Intermediate Hamiltonians for the Gaussian-screened Coulomb potential

In the continuum in three dimensions, H = −½∇² + V(r) in atomic units, with V(r) = −e^(−0.02r²)/r. Bound the lowest level E with ℓ = 0 and with ℓ = 1, by splitting off a solvable Coulomb Hamiltonian H₀ and projecting the rest on N functions. Errors, in brackets, are relative to the binding energy.

Bounds are rounded outwards (lower ones down, upper ones up), and the Sturmians' κ and Z in the safe direction. Errors come from the printed numbers.

Write H = H₀ + W with W > 0. By Cauchy–Schwarz, W ≥ Σ|i⟩(B⁻¹)ᵢⱼ⟨j| for any N functions, where Bᵢⱼ = ⟨i|1/W|j⟩. Bazley takes H₀'s lowest eigenstates, so the levels are bounded below by those of an N×N matrix, but capped at the first level of H₀ that is left out. Ritz's upper bound uses ⟨i|W|j⟩ in place of B⁻¹. Integrals and eigenvalues are enclosed in interval arithmetic, and errors are measured from the middle of a validated node count's interval. The tables give that matrix's lowest eigenvalue, the cap, and the resulting bounds.

For ℓ = 0, −0.47180341 < E < −0.47180340, and the next level is between −0.04874 and −0.04873. The base potential −1.05/r leaves W = 1.05/r − e^(−0.02r²)/r. H₀'s levels begin −0.55125, −441/3200 and −49/800, and its first two reduced radial functions are r e^(−21r/20) and (1 − 21r/40)r e^(−21r/40). In the first, ⟨1/W⟩ ≈ 13.69981, whose inverse 0.0729937 replaces ⟨W⟩ ≈ 0.0798518. For N = 2, with normalized functions, B ≈ [[13.6998, −0.0977710], [−0.0977710, 11.3729]] and B⁻¹ ≈ [[0.0729982, 0.000627554], [0.000627554, 0.0879337]].
N | matrix's lowest | cap | lower | Ritz | lower, next level
1 | −0.47826 | −441/3200 | −0.4783 (1.4%) | −0.47139 (0.088%) | −0.1379 (183%)
2 | −0.47825 | −49/800 | −0.4783 (1.4%) | −0.47141 (0.083%) | −0.0613 (26%)
3 | −0.47825 | −441/12800 | −0.4783 (1.4%) | −0.47141 (0.083%) | −0.0499 (2.4%)
4 | −0.47825 | −0.02205 | −0.4783 (1.4%) | −0.47142 (0.081%) | −0.0499 (2.4%)
6 | −0.47824 | −9/800 | −0.4783 (1.4%) | −0.47142 (0.081%) | −0.0499 (2.4%)

Bound Coulomb states are not complete, but the Sturmians Sₙ, which are r e^(−κr) times Laguerre polynomials orthonormal in the weight 1/r, are. With a base −Z/r, they make H₀ + ½κ² diagonal, with entries κ(n + 1) − Z for n = 0, 1, …. Projecting W on Sₙ/r then proves E ≥ −½κ² if that diagonal plus B⁻¹ is positive, and no omitted entry is negative. Any Z ≥ 1 keeps W positive, and Z is taken about as large as the omitted entries allow. The Ritz column uses its own κ, at which −½κ² is its result. For N = 1, κ = 0.97145 and Z = 1.94 give the entries −0.96855 and 0.0029, and B⁻¹ ≈ 0.96855025 lifts the first to 2.5×10⁻⁷. For N = 2, κ = 0.971397 and Z = 2.9 give the entries −1.928603, −0.957206 and 0.014191. Then B ≈ [[0.51831398, 0.010345828], [0.010345828, 0.49873471]], and the sum [[0.00152869, −0.0400389], [−0.0400389, 1.04870]] has determinant 2.4×10⁻⁸.
N | κ | Z | lower | Sturmian Ritz | time
1 | 0.97145 | 1.94 | −0.471858 (0.012%) | −0.4700 (0.38%) | 60 ms
2 | 0.971397 | 2.9 | −0.4718061 (0.00057%) | −0.471754 (0.010%) | 0.2 s
From below, one Sturmian beats the best result with six bound states.

For ℓ = 1, −0.05583894 < E < −0.05583893. With the base −1.05/r, H₀'s levels begin −441/3200, −49/800 and −441/12800, and its first two reduced radial functions are r²e^(−21r/40) and (1 − 7r/40)r²e^(−7r/20). In the first, ⟨1/W⟩ ≈ 12.30951, whose inverse 0.0812380 replaces ⟨W⟩ ≈ 0.0827693. For N = 2, with normalized functions, B ≈ [[12.30951, 0.6200865], [0.6200865, 13.30293]] and B⁻¹ ≈ [[0.0814292, −0.00379564], [−0.00379564, 0.0753483]].
N | matrix's lowest | cap | lower | Ritz
1 | −0.056575 | −49/800 | −0.0613 (9.8%) | −0.05504 (1.4%)
2 | −0.056587 | −441/12800 | −0.05659 (1.3%) | −0.05527 (1.0%)
3 | −0.056562 | −0.02205 | −0.05657 (1.3%) | −0.05538 (0.82%)
4 | −0.056544 | −49/3200 | −0.05655 (1.3%) | −0.05542 (0.75%)
6 | −0.056525 | −441/51200 | −0.05653 (1.2%) | −0.05546 (0.68%)
The cap sets the lower bound on E at N = 1.

The deeper base −1.1/r, tuned for N = 6, has the levels −0.15125, −121/1800 and −121/3200. In its lowest state, ⟨1/W⟩ ≈ 10.51608, whose inverse 0.0950925 replaces ⟨W⟩ ≈ 0.0955671. For N = 2, with normalized functions, B ≈ [[10.51608, 0.1314763], [0.1314763, 12.03776]] and B⁻¹ ≈ [[0.0951055, −0.00103874], [−0.00103874, 0.0830833]].
N | matrix's lowest | cap | lower | Ritz
1 | −0.056157 | −121/1800 | −0.0673 (21%) | −0.05568 (0.28%)
2 | −0.056159 | −121/3200 | −0.05616 (0.57%) | −0.05570 (0.25%)
3 | −0.056155 | −0.0242 | −0.05616 (0.57%) | −0.05573 (0.20%)
4 | −0.056151 | −121/7200 | −0.05616 (0.57%) | −0.055744 (0.17%)
6 | −0.056147 | −121/12800 | −0.05615 (0.56%) | −0.055754 (0.15%)
The cap sets the lower bound on E at N = 1.

With Sturmians, the entries are κ(n + 2) − Z. For N = 1, κ = 0.36 and Z = 1.06 give the entries −0.34 and 0.02, and B⁻¹ ≈ 0.340176 lifts the first to 0.00018. For N = 2, κ = 0.3364 and Z = 1.34 give the entries −0.6672, −0.3308 and 0.0056. Then B ≈ [[1.387115, 0.4385313], [0.4385313, 1.297993]], and the sum [[0.139931, −0.272692], [−0.272692, 0.531750]] has determinant 0.000047.
N | κ | Z | lower | Sturmian Ritz | time
1 | 0.36 | 1.06 | −0.0648 (16%) | none found | 60 ms
2 | 0.3364 | 1.34 | −0.05659 (1.3%) | −0.0406 (27%) | 0.2 s
3 | 0.33434 | 1.67 | −0.055892 (0.095%) | −0.0541 (3.1%) | 0.4 s
4 | 0.334218 | 2 | −0.055851 (0.022%) | −0.05569 (0.27%) | 0.5 s
6 | 0.3341908 | 2.6 | −0.0558418 (0.0051%) | −0.055823 (0.029%) | 0.8 s
From below, three Sturmians beat the best result with six bound states.